A gap by homotopy, when a simple bound is too crude: 8 electrons in 7 orbitals of the molecule F[SiH2]F

The molecule F₂H₂Si (SMILES F[SiH2]F, with its heavy atoms numbered from the left). Its heavy atoms lie in the xz plane. Bond lengths in Å: F1–Si, Si–F3 1.59. We keep 8 electrons in 7 localized RHF/cc-pVDZ orbitals, and freeze the other 26. Filled in the mean field: 1 = σ(F1–Si), 2 = σ(Si–F3), 3 = p(F1), 4 = p(F3). Empty: 5 = px(Si), 6 = sp(Si), 7 = outer π(F1–Si–F3). Outer orbitals lie beyond the valence shells.
H = Σ h_pq E_pq + ½ Σ (pq|rs) (E_pq E_rs − δ_qr E_ps), where E_pq = a†_p↑ a_q↑ + a†_p↓ a_q↓. It is defined by its integrals rounded to whole millihartree, with h_pq = h_qp and (pq|rs) = (qp|rs) = (rs|pq). Only the (pq|pq) of at least 1 and the others of size 40 or more are shown.
h11 = −4741, h22 = −4741, h33 = −3904, h44 = −3904, h55 = −2448, h66 = −2801, h77 = −2177, h13 = 88, h15 = 271, h16 = 262, h17 = 99, h24 = −88, h25 = −271, h26 = 262, h27 = 99, h35 = 159, h36 = −76, h37 = 406, h45 = 159, h46 = 76, h47 = −406, h67 = 281
(11|11) = 975, (11|22) = 278, (11|33) = 781, (11|44) = 244, (11|55) = 380, (11|66) = 443, (11|77) = 453, (22|22) = 975, (22|33) = 244, (22|44) = 781, (22|55) = 380, (22|66) = 443, (22|77) = 453, (33|33) = 852, (33|44) = 222, (33|55) = 331, (33|66) = 382, (33|77) = 456, (44|44) = 852, (44|55) = 331, (44|66) = 382, (44|77) = 456, (55|55) = 364, (55|66) = 330, (55|77) = 331, (66|66) = 404, (66|77) = 359, (77|77) = 418
(12|12) = 1, (13|13) = 101, (14|14) = 1, (15|15) = 40, (16|16) = 58, (17|17) = 21, (23|23) = 1, (24|24) = 101, (25|25) = 40, (26|26) = 58, (27|27) = 21, (34|34) = 1, (35|35) = 19, (36|36) = 23, (37|37) = 86, (45|45) = 19, (46|46) = 23, (47|47) = 86, (56|56) = 26, (57|57) = 41, (67|67) = 32
(11|15) = −111, (11|16) = −136, (11|35) = −53, (11|36) = 51, (11|37) = −145, (11|56) = 84, (11|57) = 82, (11|67) = −40, (22|25) = 111, (22|26) = −136, (22|45) = −53, (22|46) = −51, (22|47) = 145, (22|56) = −84, (22|57) = −82, (22|67) = −40, (33|15) = −97, (33|16) = −119, (33|35) = −73, (33|36) = 72, (33|37) = −165, (33|56) = 64, (33|57) = 80, (33|67) = −48, (44|25) = 97, (44|26) = −119, (44|45) = −73, (44|46) = −72, (44|47) = 165, (44|56) = −64, (44|57) = −80, (44|67) = −48, (77|37) = −57, (77|47) = 57
(15|16) = 43, (15|37) = 43, (16|37) = 51, (25|26) = −43, (25|47) = 43, (26|47) = −51

The aim is a proved window on the lowest singlet level, starting from an operator below H whose levels can be written down. The exact low levels and their states were computed first, by diagonalization. No proof relies on them, but they were used to pose the problem, and help to choose where to start, which bounds to try or keep and when to stop. A ket such as |222ud00⟩ is the normalized, spin-adapted configuration with those occupations n1, n2, …, where u and d are single electrons that raise and lower the running spin by ½ (Condon–Shortley phases, creators in orbital order). Numbers are shown rounded, so 0.00 need not be exactly zero, and bounds are rounded outwards. Any number whose inputs aren't all shown comes from unrounded values, and a list of the lowest or largest may stop within a tie.

Setting up
E₁ ≤ E₂ ≤ … are the levels of H on the 490 singlet configurations of 8 electrons.
Measure energies from ⟨2222000|H|2222000⟩ = −21138. The mean field of |2222000⟩, F_pq = h_pq + Σ_r n_r [(pq|rr) − ½(pr|rq)], has F11 = −1263, F22 = −1263, F33 = −661, F44 = −661, F55 = 278, F66 = 337, F77 = 1245, F12 = −37, F13 = 8, F14 = −33, F23 = 33, F24 = −8, F34 = 24 and F67 = −23, with the rest at most 1 in size.
The lowest diagonal energies:
  |2222000⟩ at 0
  ⟨222ud00|H|222ud00⟩ = F55 − F44 − (44|55) + 2(45|45) = 278 + 661 − 331 + 2·19 = 646 (p(F3) → px(Si))
  ⟨22u2d00|H|22u2d00⟩ = F55 − F33 − (33|55) + 2(35|35) = 278 + 661 − 331 + 2·19 = 646 (p(F1) → px(Si))
  |222u0d0⟩ at 662

A trial state for E₁
Let ψ be the normalized lowest state in a trial space of selected configurations, with the mean μ (an upper bound), the residual r = (H − μ)ψ and the variance σ² = |r|². Select |2222000⟩. Then μ = 0.0 and σ² = 80300. Adding a configuration f, with residual r and Δ = H_ff − μ, should lower μ by the second-order gain √(Δ²/4 + r²) − Δ/2 ≈ r²/Δ. Each addition cancels its share of σ², but brings new residuals.
Candidates to add:
  |2220002⟩ (p(F3)² → outer π(F1–Si–F3)²): r = 86, Δ = 3430, gain 2.2, share 9%
  |2202002⟩ (p(F1)² → outer π(F1–Si–F3)²): r = 86, Δ = 3430, gain 2.2, share 9%
  |2u2u0dd⟩: r = 71, Δ = 3061, gain 1.6, share 6%
  |2u2d0ud⟩: r = 61, Δ = 3139, gain 1.2, share 5%
  |2022ud0⟩: r = −61, Δ = 2924, gain 1.3, share 5%
  |u2u20dd⟩: r = −71, Δ = 3061, gain 1.6, share 6%
  |u2d20ud⟩: r = −61, Δ = 3139, gain 1.2, share 5%
  |0222ud0⟩: r = 61, Δ = 2924, gain 1.3, share 5%
Add all but |2u2d0ud⟩ and |u2d20ud⟩, the best six of these for μ. Then μ = −9.8 and σ² = 49300. Choosing by share gives μ = −9.6, σ² = 49200. If the first level is E and the second is at least β > μ, then ⟨(H − E)(H − β)⟩ ≥ 0 gives Temple's bound E ≥ μ − σ²/(β − μ), whose last term is the loss.

Dropping every square
For any occupations ν, put ρ_pp = n_p − ν_p and, for p < q, ρ_pq = E_pq + E_qp. With a and b running over these pairs, H = c + Σ u_a ρ_a + W, where W = ½ Σ (a|b) ρ_a ρ_b and u_pq = h_pq + Σ_r [ν_r (pq|rr) − ½(pr|rq)]. Any part of W with a positive definite matrix is a sum of squares and can be dropped, as in Onsager's argument.
Take ν from |2222000⟩, so that u_pq = F_pq + ½ Σ_r (ν_r − 1)(pr|rq):
  u11 = −1263 + ½(975 + 1 + 101 + 1 − 40 − 58 − 21) = −783.5
  u22 = −1263 + ½(1 + 975 + 1 + 101 − 40 − 58 − 21) = −783.5
  u33 = −661 + ½(101 + 1 + 852 + 1 − 19 − 23 − 86) = −247.5
  u44 = −661 + ½(1 + 101 + 1 + 852 − 19 − 23 − 86) = −247.5
  u55 = 278 + ½(40 + 40 + 19 + 19 − 364 − 26 − 41) = 121.5
  u66 = 337 + ½(58 + 58 + 23 + 23 − 26 − 404 − 32) = 187
  u77 = 1245 + ½(21 + 21 + 86 + 86 − 41 − 32 − 418) = 1106.5
  u15 = 1 + ½(−111 − 2 − 14 + 1 + 19 + 4) = −50.5
  u16 = 1 + ½(−136 + 4 − 17 + 2 + 13 + 4 − 1) = −64.5
  u25 = −1 + ½(2 + 111 − 1 + 14 − 19 − 4) = 50.5
  u26 = 1 + ½(4 − 136 + 2 − 17 + 13 + 4 − 1) = −64.5
  u35 = 1 + ½(−6 + 3 − 73 − 1 − 10 + 20) = −32.5
  u36 = −1 + ½(4 − 5 + 72 − 2 + 8 + 2 − 8) = 34.5
  u37 = −1 + ½(−21 − 165 + 3 + 9 + 3 + 57) = −58
  u45 = 1 + ½(3 − 6 − 73 − 1 − 10 + 20) = −32.5
  u46 = 1 + ½(5 − 4 + 2 − 72 − 8 − 2 + 8) = −34.5
  u47 = 1 + ½(21 − 3 + 165 − 9 − 3 − 57) = 58
  u12 = −40, u13 = 2.5, u14 = −38, u17 = −3, u23 = 38, u24 = −2.5, u27 = −3, u34 = 26.5, u67 = −26.5
There W has the mean ½ Σ (pq|pq)⟨ρ_pq²⟩ = 40 + 58 + 21 + 40 + 58 + 21 + 19 + 23 + 86 + 19 + 23 + 86 = 494, so c = −494. The rounded matrix (a|b) is positive definite, by an exact check, once 2 is added to each (pq|pq) with p < q. As ρ_pq² ≤ 4, this shows that W ≥ −½·2·4·21 = −84. That leaves the one-electron operator 3546 + Σ u_pq E_pq. Rotating the orbitals to diagonalize u turns its diagonal into −835.2, −752.3, −279.3, −223.3, 132.6, 198.2 and 1112.3. The lowest fillings in this sector:
  2222000, one singlet: 3546 − 2·835.2 − 2·752.3 − 2·279.3 − 2·223.3 = −634.2
  2221100, one singlet: −634.2 + 223.3 + 132.6 = −278.3
  2212100, one singlet: −634.22 + 279.28 + 132.59 = −222.35
  2221010, one singlet: −634.2 + 223.3 + 198.2 = −212.7
  2212010, one singlet: −634.2 + 279.3 + 198.2 = −156.7
  2220200, one singlet: −634.2 + 2·223.3 + 2·132.6 = 77.6
  2211200, one singlet: −634.2 + 279.3 + 223.3 + 2·132.6 = 133.6
So E₁ ≥ −635, E₂ ≥ −279, E₅ ≥ −157 and E₆ ≥ 77. With β = −279, which isn't above μ, there's no bound yet.

Putting the squares back gradually
Call that one-electron operator B. As V = H − B ≥ 0, every level of H(s) = B + sV rises with s. So start from a level of B that is high enough, and raise s, so that the level below rises towards it. A lower bound on that level there holds for all larger s, which leaves one level fewer to follow (Goerisch's and Plum's homotopy).
The eigenvalues θ₁ ≤ θ₂ ≤ … of H in a trial space of selected configurations (Ritz values) bound the levels from above. Their unit vectors φ_k, with the largest coefficient positive, have residuals r_k = (H − θ_k)φ_k outside that space. Lehmann's bound is Temple's for m states at once. If level m + 1 is at least β > θ_m, then levels 1 to m are at least the eigenvalues, in order, of the matrix L_kl = θ_k δ_kl − r_k·r_l/√((β − θ_k)(β − θ_l)). For every s, select the 420 configurations with at most four electrons moved from |2222000⟩. Each bound is L's top eigenvalue. At each stage, scan all the remaining s up to 1, in steps of 0.02, and take the one with the highest bound plus 15s, which favours long steps. The rows show that s, up to two others near it and the one nearest the estimate. The homotopy was run from each of B's levels 3 to 8, in each of three trial spaces. The run below was picked, among those of at most four stages that raise s at least twice, for a wide gap at a low cost. A run with more stages reached β = 82 (computed).
At s = 0, θ₅ = −157 belongs to 0.68|222u0d0⟩ − 0.68|22u20d0⟩ + …, in which ⟨V⟩ = 940. So it should reach β = 77 near s = 234/940 = 0.25. From the scan:
  s = 0.18: θ₅ = 3.9, L55 = 3.9 − 0.238/73.1 = 3.9, level 5 ≥ 3
  s = 0.24: θ₅ = 54.5, L55 = 54.5 − 0.541/22.5 = 54.5, level 5 ≥ 54
  s = 0.26: θ₅ = 71.2, L55 = 71.16 − 0.694/5.84 = 71.0, level 5 ≥ 71
  s = 0.28: θ₅ = 87.7, too far
Take s = 0.26, so E₅ ≥ 71.
At s = 0.26, θ₄ = 46 belongs to 0.51|222u0d0⟩ + 0.51|22u20d0⟩ + …, in which ⟨V⟩ = 926. So it should reach β = 71 near s = 0.26 + 25/926 = 0.29. From the scan:
  s = 0.26: θ₄ = 45.5, L44 = 45.5 − 1.08/25.5 = 45.5, level 4 ≥ 45
  s = 0.28: θ₄ = 63.9, L44 = 63.95 − 1.43/7.05 = 63.7, level 4 ≥ 63
  s = 0.32: θ₄ = 100.3, too far
Take s = 0.28, so E₄ ≥ 63.
At s = 0.28, θ₃ = 19 belongs to 0.50|222ud00⟩ − 0.50|22u2d00⟩ + …, in which ⟨V⟩ = 792. So it should reach β = 63 near s = 0.28 + 44/792 = 0.34. From the scan:
  s = 0.28: θ₃ = 19.0, L33 = 19.02 − 1.66/44.0 = 18.98, level 3 ≥ 18
  s = 0.32: θ₃ = 50.4, L33 = 50.4 − 2.93/12.6 = 50.2, level 3 ≥ 50
  s = 0.34: θ₃ = 66.0, too far
Take s = 0.32, so E₃ ≥ 50.
At s = 0.32, θ₂ = 17 belongs to 0.69|222ud00⟩ + 0.69|22u2d00⟩ + …, in which ⟨V⟩ = 844. So it should reach β = 50 near s = 0.32 + 33/844 = 0.36. From the scan:
  s = 0.32: θ₂ = 16.7, L22 = 16.7 − 2.67/33.3 = 16.6, level 2 ≥ 16
  s = 0.34: θ₂ = 33.5, L22 = 33.5 − 3.61/16.5 = 33.3, level 2 ≥ 33
  s = 0.36: θ₂ = 50.2, too far
  s = 0.38: θ₂ = 66.7, too far
Take s = 0.34, so E₂ ≥ 33.

Closing the window on E₁
With β = 33, E₁ ≥ −9.8 − 49300/42.8 = −1170. From here, aim for a window of at most 2 on E₁.

Improving the trial state for E₁
The largest |r| are 60 on |2022020⟩, 60 on |0222020⟩ and 59 on |2u2d0ud⟩. Totals above each cut:
  above 50: six configurations, gain 6.7, share 42%
  above 30: 18 configurations, gain 15, share 87%
  above 10: 32 configurations, gain 17, share 98%
  above 5: 48 configurations, gain 18, share 99%
This step's goal is to bring the window on E₁ below 1.8. Of the cuts on |r| that were tried (50, 30, 20, 10, 5, 3, 2 and 1), take the highest that meets the goal. Add all above 1, and then any whose new residuals are above it, which takes the trial space from seven to 249 configurations. Then μ = −28.32 and σ² = 32.5. So E₁ ≥ −28.315 − 32.5/61.3 = −28.85.

Result
So E₁ lies in [−28.85, −28.31], a window of 0.54. Diagonalization gives E₁ = −28.322 and E₂ = 527 (computed).

A second case: 8 electrons in 6 orbitals of the molecule F[SiH2]F

The molecule F₂H₂Si (SMILES F[SiH2]F, with its heavy atoms numbered from the left). Its heavy atoms lie in the xz plane. Bond lengths in Å: F1–Si, Si–F3 1.59. We keep 8 electrons in 6 delocalized RHF/cc-pVDZ orbitals, named by their main parts, and freeze the other 26. Filled in the mean field: 1 = σ(F1–Si) + σ(Si–F3), 2 = σ(F1–Si) − σ(Si–F3), 3 = p(F1) − p(F3), 4 = p(F1) + p(F3). Empty: 5 = px(Si), 6 = sp(Si).
Now H has these integrals:
h11 = −4758, h22 = −4722, h33 = −3904, h44 = −3905, h55 = −2448, h66 = −2801, h13 = 34, h16 = 376, h24 = 123, h25 = 393, h36 = −82, h45 = 208
(11|11) = 620, (11|22) = 623, (11|33) = 507, (11|44) = 512, (11|55) = 376, (11|66) = 449, (22|22) = 634, (22|33) = 514, (22|44) = 518, (22|55) = 384, (22|66) = 439, (33|33) = 528, (33|44) = 536, (33|55) = 333, (33|66) = 381, (44|44) = 550, (44|55) = 330, (44|66) = 383, (55|55) = 364, (55|66) = 330, (66|66) = 404
(12|12) = 344, (13|13) = 55, (14|14) = 50, (15|15) = 35, (16|16) = 61, (23|23) = 55, (24|24) = 52, (25|25) = 45, (26|26) = 56, (34|34) = 312, (35|35) = 22, (36|36) = 19, (45|45) = 18, (46|46) = 27, (56|56) = 26
(11|13) = −8, (11|16) = −71, (11|24) = −28, (11|25) = −72, (11|36) = 10, (11|45) = −29, (22|13) = 7, (22|16) = −82, (22|24) = −16, (22|25) = −78, (22|36) = 13, (22|45) = −31, (33|13) = 1, (33|16) = −67, (33|24) = −8, (33|25) = −67, (33|36) = 26, (33|45) = −47, (44|13) = −9, (44|16) = −76, (44|24) = −20, (44|25) = −70, (44|36) = 34, (44|45) = −46, (55|13) = 20, (55|16) = −9, (55|24) = 14, (55|25) = 1, (55|36) = 1, (55|45) = 2, (66|13) = −25, (66|16) = −5, (66|24) = −29, (66|25) = −19, (66|36) = −4, (66|45) = −10
(12|14) = −28, (12|15) = −79, (12|23) = 47, (12|26) = −114, (12|34) = 264, (12|35) = −47, (12|46) = 61, (12|56) = 83, (13|16) = −4, (13|24) = 52, (13|25) = −7, (13|36) = −8, (13|45) = −8, (14|15) = 4, (14|23) = 44, (14|26) = 18, (14|34) = −23, (14|35) = −5, (14|46) = −22, (14|56) = −6, (15|23) = −14, (15|26) = 41, (15|34) = −67, (15|35) = 21, (15|46) = −16, (15|56) = −18, (16|24) = 8, (16|25) = 44, (16|36) = −21, (16|45) = 12, (23|26) = −9, (23|34) = 43, (23|35) = −17, (23|46) = −7, (23|56) = 12, (24|25) = 1, (24|36) = −11, (24|45) = −8, (25|36) = −7, (25|45) = 19, (26|34) = −95, (26|35) = 20, (26|46) = −28, (26|56) = −26, (34|35) = −58, (34|46) = 71, (34|56) = 64, (35|46) = −7, (35|56) = −12, (46|56) = 15

The aim is a proved window on the lowest singlet level of one symmetry, starting from an operator below H whose levels can be written down. Again the exact levels and states were used to pose the problem, and help to choose the symmetry, where to start, which bounds to try or keep and when to stop.

Setting up
Every term of H conserves the parity of n2 + n4 + n5. E₁ ≤ E₂ ≤ … are the levels of H on the 57 singlet configurations of 8 electrons with n2 + n4 + n5 even.
Measure energies from ⟨222200|H|222200⟩ = −21142. The mean field of |222200⟩ has F11 = −1303, F22 = −1229, F33 = −684, F44 = −637, F55 = 278 and F66 = 340, with the rest at most 1 in size.
The lowest diagonal energies:
  |222200⟩ at 0
  ⟨222ud0|H|222ud0⟩ = F55 − F44 − (44|55) + 2(45|45) = 278 + 637 − 330 + 2·18 = 621
  ⟨22u20d|H|22u20d⟩ = F66 − F33 − (33|66) + 2(36|36) = 340 + 684 − 381 + 2·19 = 681
  |22uudd⟩ at 1169, |2u22d0⟩ at 1213, |u2220d⟩ at 1316

A trial state for E₁
Select |222200⟩. Then μ = 0.0 and σ² = 28200.
Candidates to add:
  |2u2d02⟩: r = 39.6, Δ = 1959, gain 0.80, share 6%
  |2uu2dd⟩: r = 47, Δ = 1970, gain 1.1, share 8%
  |202220⟩: r = 45, Δ = 2566, gain 0.79, share 7%
  |202202⟩: r = 56, Δ = 2532, gain 1.2, share 11%
  |u22udd⟩: r = 48, Δ = 1997.5, gain 1.2, share 8%
  |ud22ud⟩: r = −85, Δ = 2923.5, gain 2.5, share 26%
  |022202⟩: r = 61, Δ = 2636, gain 1.4, share 13%
Add all but |2u2d02⟩ and |2uu2dd⟩, the best five of these for μ. Then μ = −7.099 and σ² = 8720. Choosing by gain gives μ = −7.0, σ² = 9910.

Dropping every square
Take ν from |222200⟩, so that u_pq = F_pq + ½ Σ_r (ν_r − 1)(pr|rq):
  u11 = −1303 + ½(620 + 344 + 55 + 50 − 35 − 61) = −816.5
  u22 = −1229 + ½(344 + 634 + 55 + 52 − 45 − 56) = −737
  u33 = −684 + ½(55 + 55 + 528 + 312 − 22 − 19) = −229.5
  u44 = −637 + ½(50 + 52 + 312 + 550 − 18 − 27) = −177.5
  u55 = 278 + ½(35 + 45 + 22 + 18 − 364 − 26) = 143
  u66 = 340 + ½(61 + 56 + 19 + 27 − 26 − 404) = 206.5
  u16 = −1 + ½(−71 − 114 − 8 − 22 + 18 + 5) = −97
  u25 = 1 + ½(−79 − 78 − 17 − 8 − 1 + 26) = −77.5
  u36 = 0 + ½(−4 − 9 + 26 + 71 + 12 + 4) = 50
  u45 = 1 + ½(4 + 1 − 58 − 46 − 2 − 15) = −57
  u13 = 7.5, u24 = −6
There W has the mean ½ Σ (pq|pq)⟨ρ_pq²⟩ = 35 + 61 + 45 + 56 + 22 + 19 + 18 + 27 = 283, so c = −283. The rounded matrix (a|b) is positive definite, by an exact check, once 1 is added to each (pq|pq) with p < q. As ρ_pq² ≤ 4, this shows that W ≥ −½·1·4·15 = −30. That leaves the one-electron operator 3608 + Σ u_pq E_pq. Rotating the orbitals within each symmetry to diagonalize u turns its diagonal into −825.9, −744.0, −234.6, −186.7, 159.2 and 221.0. The lowest fillings in this sector:
  222200, one singlet: 3608 − 2·825.86 − 2·744.0 − 2·234.6 − 2·186.7 = −374.3
  222110, one singlet: −374.3 + 186.7 + 159.2 = −28.4
  221201, one singlet: −374.3 + 234.6 + 221.0 = 81.3
  222020, one singlet: −374.3 + 2·186.7 + 2·159.2 = 317.5
  220220, one singlet: −374.3 + 2·234.6 + 2·159.2 = 413.3
  221111, two singlets: −374.3 + 234.6 + 186.7 + 159.18 + 220.97 = 427.15
So E₁ ≥ −375, E₂ ≥ −29, E₄ ≥ 317 and E₅ ≥ 413. With β = −29, which isn't above μ, there's no bound yet.

Putting the squares back gradually
For every s, select the 45 configurations with at most three electrons moved from |222200⟩. The homotopy was run from each of B's levels 3 to 8, in each of two trial spaces. The run below was picked, among those of at most four stages that raise s at least twice, for a wide gap at a low cost.
At s = 0, θ₄ = 318 belongs to 0.95|222020⟩ − 0.22|222ud0⟩ + …, in which ⟨V⟩ = 1143. So it should reach β = 413 near s = 95/1143 = 0.08. From the scan:
  s = 0.04: θ₄ = 362.4, L44 = 362.4 − 425/50.6 = 354.0, level 4 ≥ 354
  s = 0.08: θ₄ = 404.5, L44 = 404.525 − 219/8.475 = 378.7, level 4 ≥ 378
  s = 0.1: θ₄ = 424.8, too far
Take s = 0.08, so E₄ ≥ 378.
At s = 0.08, θ₃ = 136 belongs to 0.95|22u20d⟩ + 0.19|22uudd⟩ + …, in which ⟨V⟩ = 668. So it should reach β = 378 near s = 0.08 + 242/668 = 0.44. From the scan:
  s = 0.42: θ₃ = 344.6, L33 = 344.6 − 51.6/33.4 = 343.1, level 3 ≥ 343
  s = 0.44: θ₃ = 356.1, L33 = 356.08 − 55.8/21.9 = 353.5, level 3 ≥ 353
  s = 0.46: θ₃ = 367.5, L33 = 367.47 − 60.3/10.5 = 361.7, level 3 ≥ 361
  s = 0.48: θ₃ = 378.8, too far
Take s = 0.46, so E₃ ≥ 361.
At s = 0.46, θ₂ = 270 belongs to 0.96|222ud0⟩ + 0.24|22u20d⟩ + …, in which ⟨V⟩ = 569. So it should reach β = 361 near s = 0.46 + 91/569 = 0.62. From the scan:
  s = 0.54: θ₂ = 314.8, L22 = 314.81 − 37.7/46.2 = 313.99, level 2 ≥ 313
  s = 0.6: θ₂ = 347.5, L22 = 347.5 − 48.9/13.5 = 343.9, level 2 ≥ 343
  s = 0.62: θ₂ = 358.2, L22 = 358.217 − 54.1/2.783 = 338.8, level 2 ≥ 338
  s = 0.64: θ₂ = 368.9, too far
Take s = 0.6, so E₂ ≥ 343.

Closing the window on E₁
With β = 343, E₁ ≥ −7.099 − 8720/350 = −32.1. From here, aim for a window of at most 0.5 on E₁.

Improving the trial state for E₁
The largest |r| are 40 on |2uu2dd⟩, 38 on |2u2d02⟩ and 31 on |022220⟩. Totals above each cut:
  above 20: eight configurations, gain 3.8, share 85%
  above 10: 12 configurations, gain 4.3, share 95%
  above 5: 20 configurations, gain 4.5, share 99.1%
  above 2: 29 configurations, gain 4.5, share 99.8%
This step's goal is to bring the window on E₁ below 0.46. Of the cuts on |r| that were tried (30, 20, 10 and 5), take the highest that meets the goal. Add all above 5, and then any whose new residuals are above it, which takes the trial space from six to 36 configurations. Then μ = −11.421 and σ² = 82.0. So E₁ ≥ −11.42099 − 82.0/354 = −11.653.

Result
So E₁ lies in [−11.653, −11.42], a window of 0.233. Diagonalization gives E₁ = −11.4484 and E₂ = 550 (computed).